From DQG towards DQG+T1+T2, one inequality at a time: singlet nitroxyl (HNO), (4e, 4o)

The model geometry, chosen for the singlet, is Cs, with these bond lengths in Å: N–O 1.19; N–H 1.07. Angle: H–N–O 109°. H is the Coulomb Hamiltonian of 4 electrons in the 4 natural orbitals of a ¹A′ CASSCF/def2-SVP solution, with 6 inner orbitals (6 a′) kept full. This finite model is defined by its integrals in double precision, and its lower bounds say nothing about the continuum.

Orbitals (Cs labels; main atomic weights):
1 (a′): σ(N–H); N 2p 55%, H 1s 38%
2 (a″): π(N–O); O 2p 56%, N 2p 44%
3 (a″): π*(N–O); N 2p 56%, O 2p 43%
4 (a′): σ*(N–H); H 1s 56%, N 2p 28%

The determinant Φ with occupations |2200⟩ lies at −129.6794 hartree. E is H's lowest singlet eigenvalue, in millihartree (mEh) from there, and −E will be called the correlation energy. Starting from the DQG lower bound, how much does each short violated inequality of type T1 or T2 buy?

Energy bounds are rounded outwards (lower ones down, upper ones up). The gaps and percentages that follow come from the printed numbers.

⟨H⟩ is linear in the one- and two-electron density matrices (the moments), so its minimum under conditions that every state obeys is a lower bound, here certified in interval arithmetic. The minimizing moments are called the optimum. With annihilators a, occupations n = a†a and their total N, ⟨B†B⟩ ≥ 0 for any linear combination B of monomials aa (D), a†a† (Q) or a†a (G). For aaa (T1) or a†aa (T2), the three-electron terms cancel in ⟨B†B + BB†⟩ ≥ 0. The moments are spin-invariant, and obey the sum rules ⟨X(N − 4)⟩ = ⟨XS_z⟩ = 0 for X = 1 or a†a.

Full CI (12 ¹A′ functions) gives a state Ψ with the leading weights |2200⟩ 0.931, |2020⟩ 0.054, |0202⟩ 0.012, |1111⟩ 0.0022, |0022⟩ 0.00076 and occupations 1.973, 1.887, 0.113, 0.027. Ψ proves E ≤ −74.8550 and is numerically exact, so a lower bound's gap to that is its own slack. DQG gives E ≥ −76.89, a gap of 2.7% of the correlation energy, and DQG+T1+T2 gives E ≥ −74.8736 (0.025%, in 0.2 s). Each step below finds a few monomials that expose a violation in the last optimum, imposes the condition on all their combinations (a small block of its matrix), and minimizes again. Progress is given as a share of the way from DQG to DQG+T1+T2. Moments are uncertified, and those of the DQG optimum include the occupations 1.971, 1.885, 0.115, 0.029.

Step 1. The optimum violates T2 on orbitals 1 [σ(N–H)], 2 [π(N–O)], 3 [π*(N–O)] and 4 [σ*(N–H)]. Take B₁ = a†₃↓a₄↑a₂↓ and B₂ = a†₃↓a₃↑a₁↓ (braces are anticommutators).
rounded mean of | Ψ | DQG
{B₁†, B₁} = n₂↓(1−n₃↓)n₄↑ + (1−n₂↓)n₃↓(1−n₄↑) = n₃↓ − n₂↓n₃↓ + n₂↓n₄↑ − n₃↓n₄↑ | 0.0662 | 0.0635
{B₂†, B₂} = n₁↓n₃↑(1−n₃↓) + (1−n₁↓)(1−n₃↑)n₃↓ | 0.0007 | −0.0001
{B₁†, B₂} = [(1−n₃↓) + n₃↓]a†₂↓a†₄↑a₃↑a₁↓ = a†₂↓a†₄↑a₃↑a₁↓ | −0.0056 | −0.0103
The last column's −0.0001 for B₂ is already impossible, and the cross term makes it worse. For B = B₁ + 4B₂, ⟨B†B + BB†⟩ = 0.0635 − 16×0.0001 − 8×0.0103 = −0.0205, against 0.0326 in Ψ. Then E ≥ −76.55, up by 0.34, and 17% of the way.

Step 2. The optimum violates T2 on orbitals 1 [σ(N–H)], 2 [π(N–O)], 3 [π*(N–O)] and 4 [σ*(N–H)]. Take B₁ = a†₄↓a₃↓a₃↑ and B₂ = a†₁↓a₃↑a₂↓.
rounded mean of | Ψ | after step 1
{B₁†, B₁} = n₃↑n₃↓(1−n₄↓) + (1−n₃↑)(1−n₃↓)n₄↓ = n₄↓ + n₃↑n₃↓ − n₃↑n₄↓ − n₃↓n₄↓ | 0.0661 | 0.0643
{B₂†, B₂} = (1−n₁↓)n₂↓n₃↑ + n₁↓(1−n₂↓)(1−n₃↑) | 0.0016 | 0.0006
{B₁†, B₂} = −[n₃↑ + (1−n₃↑)]a†₁↓a†₃↓a₄↓a₂↓ = −a†₁↓a†₃↓a₄↓a₂↓ | 0.0091 | 0.0113
In the last column the cross term's size exceeds the Cauchy–Schwarz limit √(0.0643×0.0006) = 0.0062. For B = B₁ − 4B₂, ⟨B†B + BB†⟩ = 0.0643 + 16×0.0006 − 8×0.0113 = −0.0165, against 0.0189 in Ψ. Then E ≥ −76.23, up by 0.32, and 33% of the way.

Step 3. The optimum violates T1 on orbitals 1 [σ(N–H)], 2 [π(N–O)] and 3 [π*(N–O)]. Take B₁ = a₂↑a₁↓a₁↑ and B₂ = a₃↓a₃↑a₂↑.
rounded mean of | Ψ | after step 2
{B₁†, B₁} = n₁↑n₁↓n₂↑ + (1−n₁↑)(1−n₁↓)(1−n₂↑) = 1 − n₁↑ − n₁↓ − n₂↑ + n₁↑n₁↓ + n₁↑n₂↑ + n₁↓n₂↑ | 0.9317 | 0.9333
{B₂†, B₂} = n₂↑n₃↑n₃↓ + (1−n₂↑)(1−n₃↑)(1−n₃↓) | 0.0001 | 0.0001
{B₁†, B₂} = [n₂↑ + (1−n₂↑)]a†₁↑a†₁↓a₃↓a₃↑ = a†₁↑a†₁↓a₃↓a₃↑ | −0.0113 | −0.0315
For B = B₁ + 19B₂, the last column gives ⟨B†B + BB†⟩ = 0.9333 + 361×0.0001 − 38×0.0315 = −0.2276, against 0.5384 in Ψ. Then E ≥ −75.86, up by 0.37, and 51% of the way.

Step 4. The optimum violates T1 on orbitals 1 [σ(N–H)], 2 [π(N–O)], 3 [π*(N–O)] and 4 [σ*(N–H)]. Take B₁ = a₃↓a₃↑a₁↑ and B₂ = a₄↓a₃↑a₂↑.
rounded mean of | Ψ | after step 3
{B₁†, B₁} = n₁↑n₃↑n₃↓ + (1−n₁↑)(1−n₃↑)(1−n₃↓) = 1 − n₁↑ − n₃↑ − n₃↓ + n₁↑n₃↑ + n₁↑n₃↓ + n₃↑n₃↓ | 0.0660 | 0.0650
{B₂†, B₂} = n₂↑n₃↑n₄↓ + (1−n₂↑)(1−n₃↑)(1−n₄↓) | 0.0005 | 0.0002
{B₁†, B₂} = [n₃↑ + (1−n₃↑)]a†₁↑a†₃↓a₄↓a₂↑ = a†₁↑a†₃↓a₄↓a₂↑ | −0.0056 | −0.0076
In the last column the cross term's size exceeds the Cauchy–Schwarz limit √(0.0650×0.0002) = 0.0036. For B = B₁ + 6B₂, ⟨B†B + BB†⟩ = 0.0650 + 36×0.0002 − 12×0.0076 = −0.0190, against 0.0168 in Ψ. Then E ≥ −75.68, up by 0.18, and 60% of the way.

Step 5. The optimum violates T1 on orbitals 1 [σ(N–H)], 2 [π(N–O)], 3 [π*(N–O)] and 4 [σ*(N–H)]. Take B₁ = a₄↑a₃↓a₂↑ and B₂ = a₄↓a₄↑a₁↑.
rounded mean of | Ψ | after step 4
{B₁†, B₁} = n₂↑n₃↓n₄↑ + (1−n₂↑)(1−n₃↓)(1−n₄↑) = 1 − n₂↑ − n₃↓ − n₄↑ + n₂↑n₃↓ + n₂↑n₄↑ + n₃↓n₄↑ | 0.0014 | 0.0012
{B₂†, B₂} = n₁↑n₄↑n₄↓ + (1−n₁↑)(1−n₄↑)(1−n₄↓) | 0.0001 | 0.0000
{B₁†, B₂} = −[n₄↑ + (1−n₄↑)]a†₂↑a†₃↓a₄↓a₁↑ = −a†₂↑a†₃↓a₄↓a₁↑ | 0.0004 | 0.0010
For B = B₁ − B₂, the last column gives ⟨B†B + BB†⟩ = 0.0012 + 0.0000 − 2×0.0010 = −0.0008, against 0.0007 in Ψ. Then E ≥ −75.65, up by 0.03, and 61% of the way.

Step 6. The optimum violates T1 on orbitals 1 [σ(N–H)], 2 [π(N–O)], 3 [π*(N–O)] and 4 [σ*(N–H)]. Take B₁ = a₄↑a₂↓a₂↑ and B₂ = a₃↑a₂↓a₁↑.
rounded mean of | Ψ | after step 5
{B₁†, B₁} = n₂↑n₂↓n₄↑ + (1−n₂↑)(1−n₂↓)(1−n₄↑) = 1 − n₂↑ − n₂↓ − n₄↑ + n₂↑n₂↓ + n₂↑n₄↑ + n₂↓n₄↑ | 0.0660 | 0.0650
{B₂†, B₂} = n₁↑n₂↓n₃↑ + (1−n₁↑)(1−n₂↓)(1−n₃↑) | 0.0014 | 0.0011
{B₁†, B₂} = [n₂↓ + (1−n₂↓)]a†₂↑a†₄↑a₃↑a₁↑ = a†₂↑a†₄↑a₃↑a₁↑ | −0.0091 | −0.0104
In the last column the cross term's size exceeds the Cauchy–Schwarz limit √(0.0650×0.0011) = 0.0085. For B = B₁ + 5B₂, ⟨B†B + BB†⟩ = 0.0650 + 25×0.0011 − 10×0.0104 = −0.0115, against 0.0100 in Ψ. Then E ≥ −75.52, up by 0.13, and 68% of the way.

Step 7. The optimum violates T1 on orbitals 1 [σ(N–H)], 2 [π(N–O)] and 3 [π*(N–O)]. Take B₁ = a₃↑a₁↓a₁↑ and B₂ = a₃↑a₂↓a₂↑.
rounded mean of | Ψ | after step 6
{B₁†, B₁} = n₁↑n₁↓n₃↑ + (1−n₁↑)(1−n₁↓)(1−n₃↑) = 1 − n₁↑ − n₁↓ − n₃↑ + n₁↑n₁↓ + n₁↑n₃↑ + n₁↓n₃↑ | 0.06592 | 0.06637
{B₂†, B₂} = n₂↑n₂↓n₃↑ + (1−n₂↑)(1−n₂↓)(1−n₃↑) | 0.00014 | 0.00010
{B₁†, B₂} = [n₃↑ + (1−n₃↑)]a†₁↑a†₁↓a₂↓a₂↑ = a†₁↑a†₁↓a₂↓a₂↑ | 0.00300 | 0.00515
In the last column the cross term's size exceeds the Cauchy–Schwarz limit √(0.06637×0.00010) = 0.00258. For B = B₁ − 9B₂, ⟨B†B + BB†⟩ = 0.06637 + 81×0.00010 − 18×0.00515 = −0.01823, against 0.02326 in Ψ. Then E ≥ −75.48, up by 0.04, and 70% of the way.

Step 8. The optimum violates T1 on orbitals 1 [σ(N–H)], 2 [π(N–O)] and 3 [π*(N–O)]. Take B₁ = a₃↑a₂↑a₁↓ and B₂ = a₃↓a₂↑a₁↑.
rounded mean of | Ψ | after step 7
{B₁†, B₁} = n₁↓n₂↑n₃↑ + (1−n₁↓)(1−n₂↑)(1−n₃↑) = 1 − n₁↓ − n₂↑ − n₃↑ + n₁↓n₂↑ + n₁↓n₃↑ + n₂↑n₃↑ | 0.00055 | 0.00032
{B₂†, B₂} = n₁↑n₂↑n₃↓ + (1−n₁↑)(1−n₂↑)(1−n₃↓) | 0.00020 | 0.00013
{B₁†, B₂} = [n₂↑ + (1−n₂↑)]a†₁↓a†₃↑a₃↓a₁↑ = a†₁↓a†₃↑a₃↓a₁↑ | 0.00033 | 0.00057
In the last column the cross term's size exceeds the Cauchy–Schwarz limit √(0.00032×0.00013) = 0.00020. For B = B₁ − B₂, ⟨B†B + BB†⟩ = 0.00032 + 0.00013 − 2×0.00057 = −0.00069, against 0.00009 in Ψ. Then E ≥ −75.42, up by 0.06, and 73% of the way.

Some later steps, taken in the same way:
step | type | the block's lowest eigenvalue | E ≥ | of the way | gap over −E
10 | T1 | −0.00035 | −75.40 | 74% | 0.73%
15 | T1 | −0.00040 | −75.18 | 85% | 0.43%
20 | T1 | −0.00012 | −75.13 | 87% | 0.37%
30 | T1 | −0.000032 | −75.07 | 90% | 0.29%
40 | T1 | −0.000003 | −75.05 | 91% | 0.26%

At step 10, withdrawing the block of step 1, 2, 3, 4, 5, 6, 7 or 8 would cost under 0.01, under 0.01, 0.19, 0.36, under 0.01, 0.02, 0.06 or 0.06 mEh. After step 40, the whole matrices still have an eigenvalue of −0.00008 in T1 and −0.00067 in T2.